Moment hierarchy for the spin-1/2 XYZ model on the bond-decorated Shastry–Sutherland lattice, J = (1, 1, 1), η = 0.5, Δ = −0.3

Spins 1/2 with Pauli matrices X, Y, Z sit on the infinite Shastry–Sutherland lattice with an extra site on every bond. Its 2D cell has 14 sites (A1 to A4, B1 to B8, C1, C2), and B6(0,−1) is B6 shifted by (0,−1) cells. Each cell's 20 bonds form three symmetry classes:
class 1, J₁ = 1: A1–B3, A1–B4, A2–B2, A2–B5, A3–B6(0,−1), A3–B8, A4–B1, A4–B7 (making three-site paths)
class 2, J₂ = 1: A1–B1, A1–B2, A2–B4(1,0), A2–B6, A3–B5, A3–B7, A4–B3(0,−1), A4–B8(−1,0) (making three-site paths)
class 3, J₃ = 1: A1–C1, A2–C2, A3–C1(1,−1), A4–C2 (making three-site paths)
H = Σ J (XᵢXⱼ + η YᵢYⱼ + Δ ZᵢZⱼ) counts each bond once, with η = 0.5 and Δ = −0.3. Bound the ground-state energy per site, e.

Bounds and proved ranges are rounded outwards (lower ends down, upper ends up). Gaps and percentages come from the printed numbers.

Let x₁, x₂, x₃ be the means of ⟨XX⟩ over each class, y₁, y₂, y₃ those of ⟨YY⟩ over each class and z₁, z₂, z₃ those of ⟨ZZ⟩ over each class. Then e = (4/7)x₁ + (4/7)x₂ + (2/7)x₃ + (2/7)y₁ + (2/7)y₂ + (1/7)y₃ − (6/35)z₁ − (6/35)z₂ − (3/35)z₃. One bond splits into blocks with ZZ = −1 and 1, with levels −1.2, 1.8, −0.8, 0.2. Term by term, e ≥ −(10/7) × 1.2 > −1.7143.

Any state bounds e from above. These repeat a unit along the given cell vectors, perhaps with commuting or disjoint gates on top, so that interval arithmetic can evaluate them on the infinite lattice.
optimized unit | repeated by | e ≤
14 unentangled spins | (1,0) (0,1) | −1.4285
14 spins with 20 commuting gates exp(−iθSᶻSᶻ), one a bond, in local axes | (1,0) (0,1) | −1.4343
one 14-site cluster | (1,0) (0,1) | −1.4330
one 15-site and one 13-site cluster joined by four 4-site and three 3-site gates | (1,1) (1,−1) | −1.4345

The matrix ⟨P†Q⟩ over any list of operators is positive semidefinite in every state. A ground state averaged over symmetries keeps its energy, so entries can be equated under translations and 8 point operations, and many vanish or coincide by spin symmetries and time reversal. Optimizing over the remaining entries, or moments, is a semidefinite program, whose dual certificate is verified in interval arithmetic. Lists are centred on A1, B1 and C1, with 1 included, and reach is the sum of an operator's sites' distances from the centre, in bonds. For example, with A1, B3, B1, C1 as sites 0 to 3, the matrix's real part includes
P \ Q | X₀ | X₁ | X₂ | iZ₀Y₂ | iZ₀Y₃
X₀ | 1 | x₁ | x₂ | y₂ | y₃
X₁ | x₁ | 1 | ⟨X₁X₂⟩ | 0 | 0
X₂ | x₂ | ⟨X₁X₂⟩ | 1 | −z₂ | 0
iZ₀Y₂ | y₂ | 0 | −z₂ | 1 | ⟨Y₂Y₃⟩
iZ₀Y₃ | y₃ | 0 | 0 | ⟨Y₂Y₃⟩ | 1

rung | operators added (how many at each centre) | moments | e ≥ | relative gap to −1.4345 | seconds
1 | X, Y, Z to reach 1 (18+9+9); H's own bond strings to reach 1 (15+6+6) | 33 | −1.4386 | 0.29% | <0.1
2 | X, Y, Z to reach 2 (33+33+33) | 120 | −1.4386 | 0.29% | <0.1
3 | other Pauli strings on bonds to reach 1 (30+12+12) | 120 | −1.4371 | 0.18% | <0.1
4 | products of spins two steps apart to reach 2 (135+81+81) | 825 | −1.4356 | 0.077% | 0.5
5 | three-spin products to reach 2 (270+27+27) | 825 | −1.4351 | 0.042% | 0.5
6 | H's own bond strings to reach 5 (90+54+54); other Pauli strings on bonds to reach 3 (60+60+60); three-spin products to reach 3 (405+243+243) | 4419 | −1.4348 | 0.021% | 22
Three-spin products live on connected triples.

Starting from rung 5's −1.4351, each group of operators is either dropped or extended by one shell, and the extensions' gains were used to choose rung 6:
operators | e ≥ if dropped | next reach (how many) | moments | e ≥ if extended
X, Y, Z | −1.4351 | 3 (84+54+51) | 2949 | −1.4350
H's own bond strings | −1.4351 | 3 (30+30+30) | 1632 | −1.4350
other Pauli strings on bonds | −1.4351 | 3 (60+60+60) | 1890 | −1.4349
products of spins two steps apart | −1.4360 | not run | – | –
three-spin products | −1.4356 | 3 (405+243+243) | 2661 | −1.4349

Rung 6 raises the −1.7143 found by hand to −1.4348, with a separate certificate that isn't printed. So −1.4348 ≤ e ≤ −1.4345. Diagonalizing 14 sites with periods (1,0) (0,1) gives an uncertified −1.4349, which the lower bound rules out for the infinite lattice. Minimizing and maximizing a mean under rung 5 and e ≤ −1.4345 bounds it too.
symmetry-averaged mean | rung 6, uncertified | best trial state | proved range
x₁ | −0.995 | −0.995 | −0.998 to −0.989
x₂ | −0.995 | −0.995 | −0.998 to −0.989
x₃ | −0.995 | −0.995 | not run
y₁ | −0.045 | −0.043 | not run
y₂ | −0.045 | −0.043 | not run
y₃ | −0.045 | −0.043 | not run
z₁ | −0.043 | −0.041 | not run
z₂ | −0.043 | −0.042 | not run
z₃ | −0.043 | −0.041 | −0.072 to −0.016
XX on A1–A2 (2 steps) | 0.990 | not run | 0.983 to 0.995
XX on A1–A3(−1,1) (2 steps) | 0.990 | not run | 0.982 to 0.996
XX on A1–C2 (3 steps) | −0.993 | not run | ≤ −0.980
XX on A1–B6(−1,0) (3 steps) | −0.993 | not run | not run
XX on A1–A3(−1,0) (4 steps) | 0.991 | not run | not run

At other values of Δ, rung 5 and a state with commuting gates, its repeating unit and angles chosen afresh for each row, give these bounds, beside some of the rung's uncertified means:
Δ | e ≥ | e ≤ | relative gap | z₁ | z₂ | z₃ | XX on A1–A2
−0.9 | −1.4697 | −1.4519 | 1.2% | 0.20 | 0.20 | 0.20 | 0.87
−0.7 | −1.4365 | −1.4343 | 0.15% | 0.06 | 0.06 | 0.06 | 0.98
−0.5 | −1.4286 | −1.4285 | 0.0070% | 0.00 | 0.00 | 0.00 | 1.00
−0.1 | −1.4533 | −1.4515 | 0.12% | −0.08 | −0.08 | −0.08 | 0.96
0.1 | −1.4823 | −1.4794 | 0.20% | −0.12 | −0.12 | −0.12 | 0.92
0.5 | −1.5723 | −1.5625 | 0.63% | −0.20 | −0.20 | −0.20 | 0.80